Ground state of 8 particles with the Coulomb repulsion 1/r on a spherical cap

8 identical classical particles lie on the part z ≥ 1/2 of the sphere ρ² + z² = 1 (ρ is the distance from the z axis). Each of the 28 pairs adds v = 1/r, with r the straight-line distance. Enclose the lowest energy E₀ over all configurations.

Bounds, including the cost of any other n, are rounded outwards (lower ones down, upper ones up). Gaps come from the printed bounds.

The tangent in r² at r = 1.31 gives v ≥ 1.145 − 0.22242r² (rounded outwards). All points lie in a ball of squared radius 0.75, so Σ_pairs r² ≤ 48, and E₀ ≥ 21.38. A regular 8-gon at ρ = 0.86 has the distances 0.658, 1.216, 1.589, 1.72. Unrounded, they give v = 1.52, 0.822, 0.629, 0.581, so E₀ ≤ 26.092.

The best of 600 numerical descents (point group C7v), with its particles grouped by place on the meridian, and with distances and energies from the unrounded positions:
particles | ρ | z | azimuths φ (°) | nearest r | Σv within
1 | 0 | 1 | – | 1 | 0
7 | 0.866 | 0.5 | 0 51 103 154 206 257 309 | 0.752 | 18.629193
Pairs between rows add 7.000000. The total, verified and rounded up, gives E₀ ≤ 25.62920.

Let K(x, x′) = Σ_m K_m(s, s′) cos m(φ − φ′), s being the place on the meridian. If each K_m is a positive semidefinite form in a few functions of s, then Σ_ij K, with i = j included, is a sum of squares. Subtracting it and sharing the one-body terms among the pairs gives E₀ ≥ 28 min [v − 2K(x, x′) + W(x) + W(x′)] with W = −K(x, x)/7. With functions adapted to the trial configuration above, a semidefinite program picks K at sampled positions, and the minimum is then bounded rigorously on small cells that cover all positions. Its dual, the relaxed optimum, is a pair distribution that no configuration need have. The table gives its (uncertified) particle count and mean z in zones cut midway between the rows above, omitting zones with under 0.01 and merging neighbours whose means nearly coincide. Gaps are relative to 8a|v′(a)| = 10.6, with a = 0.752 the median nearest distance.
functions for m = 0, 1, … | relaxed optimum | lower bound | gap | seconds
3 1 1 | 8 at 0.5 | 23.76 | 18% | 5.6
3 2 1 1 | 8 at 0.5 | 24.973 | 6.2% | 5.7
4 3 2 2 1 1 1 | 1 at 1, 7 at 0.5 | 25.62875 | 0.0042% | 5.9

A harmonic costs nothing on a thin ring where its own sum vanishes. On the trial's largest row, the unrounded angles give Σ_ij cos m(φ − φ′) = 0 for m = 1 to 6. Most of the best kernel's gap of 0.00045 is lost in passing from sampled positions to whole cells.

The number n of particles with z > cos(π/6) ≈ 0.866 is 1 in the trial and 1 in the best kernel's relaxed optimum. Once n is fixed, pairs with two, one or no particles there can have separate minima. For n = 1 a new kernel gives 7 × 0.93723127 + 21 × 0.90800832 ≥ 25.62879. One more kernel is made for n = 0 and one for n = 2 to 8 together (15 s in all), and each n takes the best bound from any kernel, the earlier ones included:
n | E, at least
0 | 25.90961
1 | 25.62879
2 | 26.41584
3 | 27.24707
4 to 8 | 28.00081
Every ground state thus has n = 1, and any other n costs at least 0.28 more. In all, 25.62879 ≤ E₀ ≤ 25.62920, a gap of 0.0039% against the tangent's 40%.